Ground state of 3 logarithmic charges on the half-line x > −1 beside 2 fixed charges

3 classical unit charges move on the half-line x > −1, with the pair energy −ln|x − x′|. Each also has the energy U(x) = x − 3 ln|x + 1| − 5 ln|x|, from a uniform field, a charge 3 fixed at −1 and a charge 5 fixed at 0. Find the lowest energy E₀, and how many charges lie on each side of 0.

Bounds, including the cost of any other n, are rounded outwards (lower ones down, upper ones up). Gaps come from the printed bounds.

With the order fixed, and the number n of charges left of 0, every term is convex, so the energy lies above its tangent plane and a stationary point is that sector's minimum. Following Stieltjes, let y = Π(x − x_i). The force on x_i from the other mobile charges is y″/(2y′), and must equal U′ = 1 − 3/(x + 1) − 5/x. So (x² + x)y″ + (−2x² + 14x + 10)y′ vanishes at all 3 zeros of y, and is a multiple of y. The leading power fixes the factor as −6x + λ, with λ still free.

Moving −6xy to the left leaves a tridiagonal eigenvalue problem for λ:
1 ↦ 6x
x ↦ 4x² + 14x + 10
x² ↦ 2x³ + 30x² + 22x
x³ ↦ 48x³ + 36x²
The leading minors of λ minus this matrix, by the three-term recursion, are
λ
λ² − 14λ − 60
λ³ − 44λ² + 272λ + 1800
λ⁴ − 92λ³ + 2312λ² − 10248λ − 82080

The last has 4 real roots. Each gives a y with a different n, as isolating its zeros in interval arithmetic shows, so every sector is covered. Σx and E use the unrounded zeros.
λ | Σx | zeros | n | E, at least
−3.938 | 25.969 | 5.168, 8.319, 12.482 | 0 | −29.979680
12.846 | 17.577 | −0.659, 6.941, 11.295 | 1 | −18.6433
31.366 | 8.317 | −0.752, −0.523, 9.592 | 2 | −2.1747
51.727 | −1.863 | −0.807, −0.631, −0.426 | 3 | 19.6553
Each sector attains its E, so −29.979680 ≤ E₀ ≤ −29.979679, with n = 0. Any other n costs at least 11 more. For n = 0, y ≈ x³ − 25.97x² + 211.3x − 536.6.

Cluster bounds, for comparison. Averaging over all subsets of m charges, E is 6/(m(m − 1)) times the mean energy of a subset in the weaker field tU, with t = (m − 1)/2. The same equation gives a subset's minimum. The last column is the gap per pair, relative to the unit coupling.
m | t | best positions | minimum | factor | lower bound | gap
2 | 1/2 | 5.66, 11.652 | −10.25758 | 3 | −30.773 | 26%